# A lower bound from local energies: one C–H σ bond and one C–N σ bond of dimethylamine with its N–C3 bond stretched to 1.70 Å

Dimethylamine (C₂H₇N, SMILES CNC, with its heavy atoms numbered from the left), with its N–C3 bond stretched from 1.45 to 1.70 Å. Bond lengths in Å: C3–H9 1.10. We keep 4 electrons in 4 atom-centred combinations of RHF/def2-SVP orbitals, and freeze the other 22. They are 1 = sp(C3→H9), 2 = s(H9), 3 = sp(N→C3), 4 = sp(C3→N). Only the Coulomb integrals (pp|qq) and the larger exchange integrals (pq|pq) are kept, and the mean field of the others is included in h. Off-diagonal elements of h that are smaller than 30 millihartree are dropped.

H = Σ h_pq E_pq + ½ Σ (pq|rs) (E_pq E_rs − δ_qr E_ps), where E_pq = a†_p↑ a_q↑ + a†_p↓ a_q↓. It is defined by these rounded integrals, in units of 5 millihartree, with h_pq = h_qp and (pq|rs) = (qp|rs) = (rs|pq). Any others are zero.
h11 = −371, h22 = −291, h33 = −326, h44 = −366, h12 = −78, h13 = −8, h14 = −12, h23 = −6, h34 = −59
(11|11) = 159, (11|22) = 99, (11|33) = 67, (11|44) = 123, (22|22) = 159, (22|33) = 48, (22|44) = 73, (33|33) = 172, (33|44) = 88, (44|44) = 143
(14|14) = 12

Proved bounds are rounded outwards, and the gaps between them come from the printed numbers. Means, estimates and other approximate numbers below are rounded one at a time, so a list of them can miss its exact total in the last digit, and one that shows as zero may just be small. The bounds and gains that are used to compare choices come from unrounded coefficients, so a proof with rounded ones can differ from them. Choices that are combined are tuned again together, so their gains do not simply add.

The aim is to bound the lowest energy E with two up and two down electrons from below, using only a guess at the sizes of the ground state's amplitudes.

## A trial state

For an upper bound use a Gutzwiller state ψ. Start from the determinant with these molecular orbitals, given as unnormalized combinations of orbitals 1 to 4:
two electrons in each of (9, 10, 0, 0) and (0, −1, 20, 15)
Expand it in occupations of the original orbitals, and multiply each term by g_p for every doubly occupied p, with g = (1, 0.7, 0.65, 0.9).
Let z1 be the number of electrons in orbital 1 minus one, m1 its up electrons minus its down electrons, and so on. Summing exactly over the determinants of ψ gives, after rounding,
⟨z⟩ ≈ (0.06, −0.06, 0.09, −0.09)
⟨z²⟩ ≈ (0.41, 0.41, 0.38, 0.38)
The off-diagonal elements of h contribute −267.258 to its energy and the rest of H −813.954, both rounded up, so E ≤ −1081.21.

## One square for each pair of determinants

Choose any positive number u_I for each determinant I. If H connects I and J by the element t, take the vector v = u_J |I⟩ ± u_I |J⟩, with the sign of t. The nonnegative operator |t| v v†/(u_I u_J) has that same element, and has |t| u_J/u_I and |t| u_I/u_J on its diagonal. Subtracting one of these for every such pair leaves a diagonal operator, with the values
e_I = H_II − Σ_J |H_IJ| u_J/u_I, summed over J ≠ I.
So E is at least the lowest of these local energies, which is Barta's inequality. The off-diagonal elements of H are the h_pq, for an electron that moves between p and q, and the exchange integrals (pq|pq), for two opposite spins that change places or a pair that moves. Measure the local energies from −868, the lowest H_II, and write a determinant by what each orbital holds.

Taking every u = 1 gives Gershgorin's bound.

The lowest local energies are those of these determinants, and of any with the same sum:
|↑↓↓↑⟩: 0 − 2·78 − 2·59 − 2·8 = −290
|↑↓↑↓⟩: 12 − 2·78 − 2·59 − 3·12 − 2·6 = −310
|20↑↓⟩: 49 − 2·78 − 2·59 − 12 − 8 − 6 = −251
So E ≥ −868 − 310 = −1178. The mean local energy, weighted by u², is about −139.42.
That mean is the energy of u itself when the signs are ignored, so no choice of u can give a bound above it.

## Improving the guess

Raising u for a determinant raises its own local energy and lowers its neighbours'. So u should grow where the local energy is lowest. Take u to be a product of factors g^f, like a Jastrow factor, where each f is a simple function of the occupations. These are the families to try:
- each orbital's charge: z1, z2, z3, z4
- Gutzwiller factors: z1², z2², z3², z4²
- spins across the strong hops: m1 m2, m3 m4
- charges across the strong hops: z1 z2, z3 z4
- both ends of a strong hop charged: z1² z2², z3² z4²
- other pairs of charges: z1 z3, z1 z4, z2 z3, z2 z4
- other coupled spins: m1 m3, m1 m4, m2 m3
A family is promising if it accounts for much of the variation in the local energy. So each round shows the share of its variance, weighted by u², that a least-squares fit gains from the family. But the bound depends only on the lowest local energies, so a family helps only if it tells those determinants from their neighbours. The last column is the lowest local energy with that family added, when all the g are tuned to make it highest (computed, not proved). We take the best by that column, for up to four rounds. After each choice we tune the g with a preference for values near 1, round them, and then adjust them in steps of 0.01 to raise the bound. That preference, as well as the rounding, can leave the bound below the value in the table.

## Round 1

| family | share of the variance | lowest local energy |
| --- | --- | --- |
| each orbital's charge | 6% | −310.0 |
| Gutzwiller factors | 20% | −281.0 |
| spins across the strong hops | 46% | −275.7 |
| charges across the strong hops | 36% | −286.6 |
| both ends of a strong hop charged | 0% | −284.6 |
| other pairs of charges | 71% | −291.1 |
| other coupled spins | 15% | −287.8 |

Take spins across the strong hops. Tuning, rounding and adjusting the g gives
u = 0.93^(m1 m2) · 0.89^(m3 m4)

The lowest local energies are those of these determinants, and of any with the same sum, where the ratios are shown rounded:
|↑↓↓↑⟩: 0 − 156·0.9300 − 118·0.8900 − 16·0.8277 ≈ −263.34
|↑↓↑↓⟩: 12 − 156·0.9300 − 118·0.8900 − 36·0.8277 − 12·0.6851 ≈ −276.12
|2020⟩: 73 − 156·1.075 − 118·1.124 − 48·1.000 ≈ −275.33
So E ≥ −868 − 276.12 = −1144.12. The mean local energy, weighted by u², is about −151.40.

## Round 2

| family | share of the variance | lowest local energy |
| --- | --- | --- |
| each orbital's charge | 6% | −258.0 |
| Gutzwiller factors | 6% | −261.2 |
| charges across the strong hops | 33% | −250.5 |
| both ends of a strong hop charged | 0% | −254.6 |
| other pairs of charges | 50% | −239.4 |
| other coupled spins | 6% | −263.3 |

Take other pairs of charges. Tuning, rounding and adjusting the g gives
u = 0.86^(m1 m2) · 0.81^(m3 m4) · 1.65^(z1 z3) · 1.66^(z1 z4) · 1.71^(z2 z3) · 1.92^(z2 z4)

The lowest local energies are those of these determinants, and of any with the same sum, where the ratios are shown rounded:
|20↑↓⟩: 49 − 156·1.16279 − 59·0.90399 − 59·0.72578 − 12·0.42188 − 8·0.47368 − 6·0.49091 ≈ −240.35
|↑↓20⟩: 55 − 118·1.2346 − 78·0.9598 − 78·0.7706 − 12·0.5212 − 8·0.5181 − 6·0.4479 ≈ −238.74
|2020⟩: 73 − 156·1.041887 − 118·1.106201 − 24·0.523990 − 12·0.539773 − 12·0.099639 ≈ −240.31
So E ≥ −868 − 240.35 = −1108.35. The mean local energy, weighted by u², is about −199.92.

## Round 3

| family | share of the variance | lowest local energy |
| --- | --- | --- |
| each orbital's charge | 13% | −226.2 |
| Gutzwiller factors | 8% | −234.6 |
| charges across the strong hops | 8% | −234.6 |
| both ends of a strong hop charged | 9% | −232.0 |
| other coupled spins | 8% | −234.2 |

Take each orbital's charge. Tuning, rounding and adjusting the g gives
u = 0.83^(m1 m2) · 0.76^(m3 m4) · 1.62^(z1 z3) · 1.57^(z1 z4) · 1.98^(z2 z3) · 2.09^(z2 z4) · 0.97^(z1) · 0.88^(z2) · 1.16^(z3) · 1.01^(z4)

The lowest local energies are those of these determinants, and of any with the same sum, where the ratios are shown rounded:
|↑↓↓↑⟩: 0 − 78·0.9149 − 78·0.7530 − 59·0.8729 − 59·0.6617 − 8·0.4657 − 8·0.3256 ≈ −226.97
|↑↓↑↓⟩: 12 − 78·0.9149 − 78·0.7530 − 59·0.8729 − 59·0.6617 − 12·0.4184 − 12·0.3979 − 12·0.3859 − 6·0.4200 − 6·0.2417 ≈ −227.03
|0202⟩: 148 − 156·1.2193 − 118·1.3875 − 24·0.4453 − 12·0.7709 − 12·0.0805 ≈ −226.84
So E ≥ −868 − 227.04 = −1095.04. The mean local energy, weighted by u², is about −206.33.

## Round 4

| family | share of the variance | lowest local energy |
| --- | --- | --- |
| Gutzwiller factors | 19% | −222.9 |
| charges across the strong hops | 19% | −222.9 |
| both ends of a strong hop charged | 20% | −220.7 |
| other coupled spins | 19% | −221.6 |

Take both ends of a strong hop charged. Tuning, rounding and adjusting the g gives
u = 0.56^(m1 m2) · 0.53^(m3 m4) · 2.2^(z1 z3) · 1.64^(z1 z4) · 2.38^(z2 z3) · 1.92^(z2 z4) · 0.97^(z1) · 0.88^(z2) · 1.16^(z3) · 1.02^(z4) · 1.47^(z1² z2²) · 1.43^(z3² z4²)

The lowest local energies are those of these determinants, and of any with the same sum, where the ratios are shown rounded:
|↑↓↓↑⟩: 0 − 78·0.9074 − 78·0.7468 − 59·0.8619 − 59·0.6664 − 8·0.1613 − 8·0.1128 ≈ −221.39
|2020⟩: 73 − 156·1.0184 − 118·1.0721 − 24·0.1942 − 12·0.2033 − 12·0.0620 ≈ −220.22
|0220⟩: 157 − 156·1.4491 − 118·1.2555 − 16·0.2242 ≈ −220.80
So E ≥ −868 − 221.4 = −1089.4. The mean local energy, weighted by u², is about −217.82.

## Where the slack is

The bound is about 8.19 below the upper bound. In ψ the squares account for 4.94 of that, and local energies above the lowest for 3.25. A perfect u would make all the local energies equal, and give about −1085.89 (computed, not proved), which is the lowest energy if every off-diagonal element of H is made negative. The rest of the way to E is the price of ignoring the signs, which can't all be favourable around every loop of moves.

## Result

So −1089.40 ≤ E ≤ −1081.21 is proved for this Hamiltonian. The window is 8.19 wide (about 41 millihartree). Diagonalizing in floating point gives E ≈ −1081.80, which isn't part of the proof.

# The same method for one C–H σ bond and one C–N σ bond of dimethylamine with its N–C3 bond stretched to 2.00 Å

Dimethylamine (C₂H₇N, SMILES CNC, with its heavy atoms numbered from the left), with its N–C3 bond stretched from 1.45 to 2.00 Å. Bond lengths in Å: C3–H9 1.10. We keep 4 electrons in 4 atom-centred combinations of RHF/def2-SVP orbitals, and freeze the other 22. They are 1 = sp(C3→H9), 2 = s(H9), 3 = sp(N→C3), 4 = sp(C3→N). Only the Coulomb integrals (pp|qq) and the larger exchange integrals (pq|pq) are kept, and the mean field of the others is included in h. Off-diagonal elements of h that are smaller than 30 millihartree are dropped.

H = Σ h_pq E_pq + ½ Σ (pq|rs) (E_pq E_rs − δ_qr E_ps), where E_pq = a†_p↑ a_q↑ + a†_p↓ a_q↓. It is defined by these rounded integrals, in units of 5 millihartree, with h_pq = h_qp and (pq|rs) = (qp|rs) = (rs|pq). Any others are zero.
h11 = −361, h22 = −286, h33 = −286, h44 = −344, h12 = −78, h13 = −6, h14 = −11, h34 = −36
(11|11) = 159, (11|22) = 99, (11|33) = 57, (11|44) = 119, (22|22) = 160, (22|33) = 43, (22|44) = 72, (33|33) = 155, (33|44) = 73, (44|44) = 131
(14|14) = 12

The aim is to bound the lowest energy E with two up and two down electrons from below, using only a guess at the sizes of the ground state's amplitudes.

## A trial state

For an upper bound use a Gutzwiller state ψ. Start from the determinant with these molecular orbitals, given as unnormalized combinations of orbitals 1 to 4:
two electrons in each of (19, 20, 0, 1) and (0, −1, 20, 11)
Expand it in occupations of the original orbitals, and multiply each term by g_p for every doubly occupied p, with g = (1, 0.7, 0.4, 1).
Summing exactly over the determinants of ψ gives, after rounding,
⟨z⟩ ≈ (0.10, −0.10, 0.08, −0.08)
⟨z²⟩ ≈ (0.42, 0.42, 0.29, 0.30)
The off-diagonal elements of h contribute −218.79 to its energy and the rest of H −777.42, both rounded up, so E ≤ −996.21.

## One square for each pair of determinants

The off-diagonal elements of H are the h_pq, for an electron that moves between p and q, and the exchange integrals (pq|pq), for two opposite spins that change places or a pair that moves. Measure the local energies from −826, the lowest H_II, and write a determinant by what each orbital holds.

Taking every u = 1 gives Gershgorin's bound.

The lowest local energies are those of these determinants, and of any with the same sum:
|↑↓↓↑⟩: 0 − 2·78 − 2·36 − 2·6 = −240
|↑↓↑↓⟩: 12 − 2·78 − 2·36 − 2·11 − 12 = −250
|20↑↓⟩: 46 − 2·78 − 2·36 − 11 − 6 = −199
So E ≥ −826 − 250 = −1076. The mean local energy, weighted by u², is about −97.92.

## Improving the guess

Take u to be a product of factors g^f, like a Jastrow factor, where each f is a simple function of the occupations. These are the families to try:
- each orbital's charge: z1, z2, z3, z4
- Gutzwiller factors: z1², z2², z3², z4²
- spins across the strong hops: m1 m2, m3 m4
- charges across the strong hops: z1 z2, z3 z4
- both ends of a strong hop charged: z1² z2², z3² z4²
- other pairs of charges: z1 z3, z1 z4, z2 z3, z2 z4
- other coupled spins: m1 m3, m1 m4
The last column is the lowest local energy with that family added, when all the g are tuned to make it highest (computed, not proved).

## Round 1

| family | share of the variance | lowest local energy |
| --- | --- | --- |
| each orbital's charge | 7% | −250.0 |
| Gutzwiller factors | 24% | −220.9 |
| spins across the strong hops | 44% | −215.7 |
| charges across the strong hops | 31% | −225.7 |
| both ends of a strong hop charged | 1% | −223.6 |
| other pairs of charges | 71% | −235.6 |
| other coupled spins | 12% | −240.1 |

Take spins across the strong hops. Tuning, rounding and adjusting the g gives
u = 0.92^(m1 m2) · 0.84^(m3 m4)

The lowest local energies are those of these determinants, and of any with the same sum, where the ratios are shown rounded:
|↑↓↓↑⟩: 0 − 156·0.9200 − 72·0.8400 − 12·0.7728 ≈ −213.27
|↑↓↑↓⟩: 12 − 156·0.920 − 72·0.840 − 22·0.773 − 12·0.597 ≈ −216.17
|2020⟩: 74 − 156·1.08696 − 72·1.19048 − 34·1.00000 ≈ −215.28
So E ≥ −826 − 216.17 = −1042.17. The mean local energy, weighted by u², is about −112.35.

## Round 2

| family | share of the variance | lowest local energy |
| --- | --- | --- |
| each orbital's charge | 7% | −200.0 |
| Gutzwiller factors | 8% | −206.5 |
| charges across the strong hops | 29% | −201.4 |
| both ends of a strong hop charged | 0% | −205.3 |
| other pairs of charges | 49% | −189.0 |
| other coupled spins | 0% | −208.9 |

Take other pairs of charges. Tuning, rounding and adjusting the g gives
u = 0.87^(m1 m2) · 0.69^(m3 m4) · 2.05^(z1 z3) · 1.43^(z1 z4) · 2.17^(z2 z3) · 1.7^(z2 z4)

The lowest local energies are those of these determinants, and of any with the same sum, where the ratios are shown rounded:
|↑↓↓↑⟩: 0 − 156·0.8700 − 72·0.6900 − 12·0.2928 ≈ −188.91
|20↑↓⟩: 46 − 156·1.14943 − 36·0.77492 − 36·0.61439 − 11·0.40588 − 6·0.31797 ≈ −189.70
|2020⟩: 74 − 156·1.02347 − 72·1.29046 − 22·0.41033 − 12·0.08234 ≈ −188.59
So E ≥ −826 − 189.7 = −1015.7. The mean local energy, weighted by u², is about −159.83.

## Round 3

| family | share of the variance | lowest local energy |
| --- | --- | --- |
| each orbital's charge | 19% | −177.8 |
| Gutzwiller factors | 4% | −187.2 |
| charges across the strong hops | 4% | −187.2 |
| both ends of a strong hop charged | 5% | −185.7 |
| other coupled spins | 4% | −186.2 |

Take each orbital's charge. Tuning, rounding and adjusting the g gives
u = 0.82^(m1 m2) · 0.64^(m3 m4) · 2.07^(z1 z3) · 0.98^(z1 z4) · 3.4^(z2 z3) · 1.75^(z2 z4) · 1.01^(z1) · 0.9^(z2) · 1.13^(z3) · 0.98^(z4)

The lowest local energies are those of these determinants, and of any with the same sum, where the ratios are shown rounded:
|↑↓↓↑⟩: 0 − 78·0.9202 − 78·0.7307 − 36·0.7380 − 36·0.5550 − 6·0.2836 − 6·0.2266 ≈ −178.38
|↑↓↑↓⟩: 12 − 78·0.92022 − 78·0.73069 − 36·0.73796 − 36·0.55504 − 11·0.55190 − 11·0.51960 − 12·0.27542 ≈ −178.41
|2020⟩: 74 − 156·0.99955 − 72·1.24642 − 22·0.26250 − 12·0.07175 ≈ −178.31
So E ≥ −826 − 178.42 = −1004.42. The mean local energy, weighted by u², is about −161.41.

## Round 4

| family | share of the variance | lowest local energy |
| --- | --- | --- |
| Gutzwiller factors | 6% | −177.0 |
| charges across the strong hops | 6% | −177.0 |
| both ends of a strong hop charged | 6% | −176.2 |
| other coupled spins | 6% | −175.3 |

Take other coupled spins. Tuning, rounding and adjusting the g gives
u = 0.83^(m1 m2) · 0.64^(m3 m4) · 2.06^(z1 z3) · 2.09^(z1 z4) · 1.64^(z2 z3) · 1.83^(z2 z4) · 0.99^(z1) · 0.88^(z2) · 1.15^(z3) · 1.58^(m1 m3) · 1.62^(m1 m4)

The lowest local energies are those of these determinants, and of any with the same sum, where the ratios are shown rounded:
|↑↓↓↑⟩: 0 − 78·0.91069 − 78·0.71956 − 36·0.71783 − 36·0.54278 − 6·0.29214 − 6·0.21651 ≈ −175.59
|↑↓↑↓⟩: 12 − 78·0.95739 − 78·0.75646 − 36·0.75463 − 36·0.57061 − 11·0.26323 − 11·0.25799 − 12·0.11303 ≈ −176.48
|↑↓20⟩: 61 − 78·1.0270 − 78·0.6708 − 36·1.3931 − 36·1.3251 − 11·0.4070 − 6·0.3419 ≈ −175.81
So E ≥ −826 − 176.48 = −1002.48. The mean local energy, weighted by u², is about −168.73.

## Where the slack is

The bound is about 6.27 below the upper bound. In ψ the squares account for 4.40 of that, and local energies above the lowest for 1.86. Rounding accounts for the remaining 0.01. A perfect u would make all the local energies equal, and give about −998.27 (computed, not proved), which is the lowest energy if every off-diagonal element of H is made negative. The rest of the way to E is the price of ignoring the signs, which can't all be favourable around every loop of moves.

## Result

So −1002.48 ≤ E ≤ −996.21 is proved for this Hamiltonian. The window is 6.27 wide (about 31 millihartree). Diagonalizing in floating point gives E ≈ −996.83, which isn't part of the proof.

# The same method for one C–H σ bond and one C–N σ bond of dimethylamine with its N–C3 bond stretched to 3.55 Å

Dimethylamine (C₂H₇N, SMILES CNC, with its heavy atoms numbered from the left), with its N–C3 bond stretched from 1.45 to 3.55 Å. Bond lengths in Å: C3–H9 1.10. We keep 4 electrons in 4 atom-centred combinations of RHF/def2-SVP orbitals, and freeze the other 22. They are 1 = sp(C3→H9), 2 = s(H9), 3 = p(N→C3), 4 = sp(C3→N). Only the Coulomb integrals (pp|qq) and the larger exchange integrals (pq|pq) are kept, and the mean field of the others is included in h. Off-diagonal elements of h that are smaller than 30 millihartree are dropped.

H = Σ h_pq E_pq + ½ Σ (pq|rs) (E_pq E_rs − δ_qr E_ps), where E_pq = a†_p↑ a_q↑ + a†_p↓ a_q↓. It is defined by these rounded integrals, in units of 5 millihartree, with h_pq = h_qp and (pq|rs) = (qp|rs) = (rs|pq). Any others are zero.
h11 = −333, h22 = −268, h33 = −187, h44 = −291, h12 = −77, h14 = −8, h34 = −8
(11|11) = 160, (11|22) = 99, (11|33) = 31, (11|44) = 110, (22|22) = 160, (22|33) = 27, (22|44) = 69, (33|33) = 129, (33|44) = 37, (44|44) = 109
(14|14) = 11

The aim is to bound the lowest energy E with two up and two down electrons from below, using only a guess at the sizes of the ground state's amplitudes.

## A trial state

For an upper bound use a Gutzwiller state ψ. Start from the determinant with these molecular orbitals, given as unnormalized combinations of orbitals 1 to 4:
two electrons in each of (19, 20, 0, 2) and (0, 0, 4, 1)
Expand it in occupations of the original orbitals, and multiply each term by g_p for every doubly occupied p, with g = (1, 0.7, 0.05, 0.75).
Summing exactly over the determinants of ψ gives, after rounding,
⟨z⟩ ≈ (0.10, −0.11, 0.00, 0.00)
⟨z²⟩ ≈ (0.42, 0.42, 0.04, 0.04)
The off-diagonal elements of h contribute −157.205 to its energy and the rest of H −685.588, both rounded up, so E ≤ −842.79.

## One square for each pair of determinants

The off-diagonal elements of H are the h_pq, for an electron that moves between p and q, and the exchange integrals (pq|pq), for two opposite spins that change places or a pair that moves. Measure the local energies from −717, the lowest H_II, and write a determinant by what each orbital holds.

Taking every u = 1 gives Gershgorin's bound.

The lowest local energies are those of these determinants, and of any with the same sum:
|↑↓↓↑⟩: 0 − 2·77 − 2·8 = −170
|↑↓↑↓⟩: 11 − 2·77 − 4·8 − 11 = −186
|20↑↓⟩: 41 − 2·77 − 3·8 = −137
So E ≥ −717 − 186 = −903. The mean local energy, weighted by u², is about −44.22.

## Improving the guess

Take u to be a product of factors g^f, like a Jastrow factor, where each f is a simple function of the occupations. These are the families to try:
- each orbital's charge: z1, z2, z3, z4
- Gutzwiller factors: z1², z2², z3², z4²
- spins across the strong hops: m1 m2
- charges across the strong hops: z1 z2
- both ends of a strong hop charged: z1² z2²
- other pairs of charges: z1 z3, z1 z4, z2 z4, z3 z4
- other coupled spins: m1 m4, m3 m4
The last column is the lowest local energy with that family added, when all the g are tuned to make it highest (computed, not proved).

## Round 1

| family | share of the variance | lowest local energy |
| --- | --- | --- |
| each orbital's charge | 7% | −186.0 |
| Gutzwiller factors | 37% | −151.9 |
| spins across the strong hops | 27% | −160.6 |
| charges across the strong hops | 18% | −164.0 |
| both ends of a strong hop charged | 2% | −164.0 |
| other pairs of charges | 46% | −161.5 |
| other coupled spins | 33% | −156.5 |

Take Gutzwiller factors. Tuning, rounding and adjusting the g gives
u = 1.26^(z1²) · 0.68^(z2²) · 1.11^(z3²) · 0.53^(z4²)

The lowest local energies are those of these determinants, and of any with the same sum, where the ratios are shown rounded:
|↑↓↑↓⟩: 11 − 154·0.8568 − 11·1.0000 − 16·0.6678 − 16·0.5883 ≈ −152.04
|20↑↓⟩: 41 − 154·1.16713 − 16·0.58830 − 8·0.42063 ≈ −151.52
|2020⟩: 90 − 154·1.1671 − 16·1.6998 − 16·1.4975 − 11·1.0000 ≈ −151.89
So E ≥ −717 − 152.05 = −869.05. The mean local energy, weighted by u², is about −33.08.

## Round 2

| family | share of the variance | lowest local energy |
| --- | --- | --- |
| each orbital's charge | 4% | −142.5 |
| spins across the strong hops | 17% | −142.8 |
| charges across the strong hops | 15% | −144.7 |
| both ends of a strong hop charged | 2% | −142.7 |
| other pairs of charges | 16% | −141.1 |
| other coupled spins | 17% | −142.3 |

Take other pairs of charges. Tuning, rounding and adjusting the g gives
u = 1.09^(z1²) · 0.8^(z2²) · 0.58^(z3²) · 0.35^(z4²) · 1.21^(z1 z3) · 1.86^(z1 z4) · 1.87^(z2 z4) · 0.85^(z3 z4)

The lowest local energies are those of these determinants, and of any with the same sum, where the ratios are shown rounded:
|↑↓↑↓⟩: 11 − 154·0.872 − 11·1.000 − 16·0.239 − 16·0.205 ≈ −141.39
|20↑↓⟩: 41 − 154·1.14679 − 8·0.29053 − 8·0.19632 − 8·0.17171 ≈ −140.87
|2020⟩: 90 − 154·0.9427 − 16·3.4420 − 16·1.8315 − 11·0.1411 ≈ −141.10
So E ≥ −717 − 141.4 = −858.4. The mean local energy, weighted by u², is about −79.88.

## Round 3

| family | share of the variance | lowest local energy |
| --- | --- | --- |
| each orbital's charge | 6% | −132.1 |
| spins across the strong hops | 41% | −138.5 |
| charges across the strong hops | 0% | −141.1 |
| both ends of a strong hop charged | 0% | −139.8 |
| other coupled spins | 41% | −136.3 |

Take each orbital's charge. Tuning, rounding and adjusting the g gives
u = 1.12^(z1²) · 0.72^(z2²) · 0.53^(z3²) · 0.36^(z4²) · 1.22^(z1 z3) · 1.88^(z1 z4) · 1.84^(z2 z4) · 0.81^(z3 z4) · 0.99^(z1) · 0.87^(z2) · 1.12^(z3) · 1.03^(z4)

The lowest local energies are those of these determinants, and of any with the same sum, where the ratios are shown rounded:
|↑↓↑↓⟩: 11 − 77·0.9176 − 77·0.7087 − 11·1.0000 − 8·0.2561 − 8·0.2231 − 8·0.2166 − 8·0.2061 ≈ −132.44
|↑0↓2⟩: 38 − 77·1.33792 − 8·5.50214 − 8·2.94559 ≈ −132.60
|2002⟩: 156 − 154·1.3012 − 16·5.5120 ≈ −132.58
So E ≥ −717 − 132.61 = −849.61. The mean local energy, weighted by u², is about −83.74.

## Round 4

| family | share of the variance | lowest local energy |
| --- | --- | --- |
| spins across the strong hops | 43% | −129.3 |
| charges across the strong hops | 0% | −132.1 |
| both ends of a strong hop charged | 0% | −130.6 |
| other coupled spins | 43% | −127.1 |

Take other coupled spins. Tuning, rounding and adjusting the g gives
u = 1.05^(z1²) · 0.79^(z2²) · 0.75^(z3²) · 0.64^(z4²) · 1.18^(z1 z3) · 1.5^(z1 z4) · 1.47^(z2 z4) · 0.71^(z3 z4) · 1.03^(z1) · 0.9^(z2) · 1.07^(z3) · 1.01^(z4) · 1.03^(m1 m4) · 0.31^(m3 m4)

The lowest local energies are those of these determinants, and of any with the same sum, where the ratios are shown rounded:
|↑↓↓↑⟩: 0 − 77·0.92167 − 77·0.70369 − 8·0.21556 − 8·0.19206 ≈ −128.41
|↑↓↑↓⟩: 11 − 77·0.97780 − 77·0.74655 − 8·0.22869 − 8·0.20376 − 8·0.14588 − 8·0.14027 − 11·0.09610 ≈ −128.58
|2020⟩: 90 − 154·0.91092 − 16·3.89480 − 16·0.86982 − 11·0.16110 ≈ −128.29
So E ≥ −717 − 128.59 = −845.59. The mean local energy, weighted by u², is about −120.83.

## Where the slack is

The bound is about 2.80 below the upper bound. In ψ the squares account for 1.37 of that, and local energies above the lowest for 1.42. Rounding accounts for the remaining 0.01. A perfect u would make all the local energies equal, and give about −843.59 (computed, not proved), which is the lowest energy if every off-diagonal element of H is made negative. The rest of the way to E is the price of ignoring the signs, which can't all be favourable around every loop of moves.

## Result

So −845.59 ≤ E ≤ −842.79 is proved for this Hamiltonian. The window is 2.80 wide (about 14 millihartree). Diagonalizing in floating point gives E ≈ −843.39, which isn't part of the proof.